The one-dimensional soft-Coulomb model of [H–He–H–H]⁺

Four electrons on a continuous line repel by w(r) = 1/√(r² + 1), in atomic units. Fixed nuclei of charges 1, 2, 1 and 1 at x = −4.75, −2.25, 0.75 and 4.75 attract each with v(x) = −1/√((x + 4.75)² + 1) − 2/√((x + 2.25)² + 1) − 1/√((x − 0.75)² + 1) − 1/√((x − 4.75)² + 1). E is the lowest singlet, and E′ the lowest triplet. Nuclear repulsion is not included.

Bounds, including those on v, orbital energies and Onsager's cost, are rounded outwards (lower ones down, upper ones up). Gaps and the percentage recovered come from the printed numbers.

Cutting the line at ±13 with Neumann conditions can only lower E, and v ≥ −0.435 outside. With one, two, three or four electrons out there, their repulsion dropped and the rest bounded as below, the energy is at least −5.192 − 0.435 = −5.627, −4.070 − 2 × 0.435 = −4.940, −2.371 − 3 × 0.435 = −3.676 or −4 × 0.435 = −1.740. So a lower bound for |x| < 13 holds on the whole line, up to −5.627.

At the nuclei, v(−4.75) = −1 − 2/√7.25 − 1/√31.25 − 1/√91.25 = −2.026, v(−2.25) = −1/√7.25 − 2 − 1/√10 − 1/√50 = −2.829, v(0.75) = −1/√31.25 − 2/√10 − 1 − 1/√17 = −2.054 and v(4.75) = −1/√91.25 − 2/√50 − 1/√17 − 1 = −1.630. Inside the cuts, orbitals 1 to 6 have energies of at least −2.371, −1.857, −1.619, −1.367, −1.202, −0.942. Dropping w gives E ≥ −2 × 2.371 − 2 × 1.857 = −8.456.

Onsager: w is positive definite, so the four electrons with countercharges 0.7, 1.4, 0.9 and 0.6 at −4.75, −2.25, 0.75 and 4.75 have energy ≥ 0, self-terms included. In place of their repulsion, v becomes −0.3/√((x + 4.75)² + 1) − 0.6/√((x + 2.25)² + 1) − 0.1/√((x − 0.75)² + 1) − 0.4/√((x − 4.75)² + 1), at a cost of ½(4 + 0.7² + 1.4² + 0.9² + 0.6²)w(0) + 0.98w(2.5) + 1.26w(3) + 0.54w(4) + 0.63w(5.5) + 0.84w(7) + 0.42w(9.5) ≤ 4.979. The new levels inside the cuts give E ≥ −2 × 0.595 − 2 × 0.397 − 4.979 = −6.963, recovering 60% of w's effect (about 2.48).

A preliminary trial state gives E ≤ −5.97. Bazley's inequality w ≥ P[P(w + c)⁻¹P]⁻¹P − c holds for any projection P and shift c > 0. If P keeps the orbital products with energy under the cutoff −5.97 + 6c, all others stay at or above −5.97, and a finite matrix gives the bound. Projected singly, the pairs in the orbitals (1,1,2,2), even or odd under exchange, would trade means for harmonic means:
pair | number | ⟨w⟩ | 1/⟨1/(w + 0.02)⟩ − 0.02
(1,1) even | 1 | 0.725 | 0.646
(1,2) odd | 3 | 0.497 − 0.085 ≈ 0.412 | 0.360
(1,2) even | 1 | 0.497 + 0.085 ≈ 0.582 | 0.478
(2,2) even | 1 | 0.506 | 0.363
First order is about −8.456 + 0.725 + 3 × 0.412 + 0.582 + 0.506 ≈ −5.407. The cutoff −5.85 keeps 175 singlets and gives −5.988. The best trial state's main configurations in the first eight orbitals have these uncertified weights.
orbitals | energy | in that matrix's lowest state | in the best trial state
(1,1,2,4) | −2 × 2.371 − 1.857 − 1.367 = −7.966 | 0.5834 | 0.5725
(1,1,2,5) | −2 × 2.371 − 1.857 − 1.202 = −7.801 | 0.0757 | 0.0738
(1,1,2,2) | −2 × 2.371 − 2 × 1.857 = −8.456 | 0.0704 | 0.0692
(1,2,3,4) | −2.371 − 1.857 − 1.619 − 1.367 = −7.214 | 0.0612 | 0.0670
(1,1,2,3) | −2 × 2.371 − 1.857 − 1.619 = −8.218 | 0.0575 | 0.0572
(1,1,4,4) | −2 × 2.371 − 2 × 1.367 = −7.476 | 0.0250 | 0.0255
(1,1,2,6) | −2 × 2.371 − 1.857 − 0.942 = −7.541 | 0.0198 | 0.0193
all others | – | 0.1070 | 0.1155

Rayleigh–Ritz with walls at ±13 gives upper bounds, and gaps are relative to w's effect, 2.48.
c | cutoff | Neumann states | lower | upper | gap | time
0.02 | −5.85 | 175 | −5.988 | −5.972 | 0.65% | 0.16 s
0.15 | −5.07 | 469 | −5.9803 | −5.9749 | 0.22% | 0.36 s
0.3 | −4.17 | 1172 | −5.9778 | −5.9755 | 0.093% | 1.2 s
At the fixed cutoff −5.07, c = 0.0075 gives −5.9821, c = 0.075 gives −5.9811, c = 0.15 gives −5.9803 and c = 0.165 gives only the omitted states' −5.07 − 6 × 0.165 = −6.06. Altogether −5.9778 ≤ E ≤ −5.9755.

The same method encloses the other state.
state | bound without w (inside the cuts) | main orbitals and weight | lower | upper | minus E
lowest triplet | −8.218 | (1,1,2,4), 51% | −5.9638 | −5.9614 | [0.0117, 0.0164]

Moving the four nuclei gives:
spacings | nuclear repulsion | that plus E | E′ − E (≥ 0 by Lieb–Mattis)
1.5, 2, 3 | 3.1391 | [−3.7944, −3.7888] | [0.0596, 0.0712]
2, 2.5, 3.5 | 2.5817 | [−3.8262, −3.8216] | [0.0262, 0.0357]
2.5, 3, 4 | 2.18419 | [−3.7937, −3.7913] | [0.0117, 0.0164]
3, 3.5, 4.5 | 1.8895 | [−3.7479, −3.7429] | [0, 0.0120]
4, 4.5, 5.5 | 1.4849 | [−3.6667, −3.6592] | [0, 0.0087]
So along this path the total has a local minimum between (1.5, 2, 3) and (2.5, 3, 4).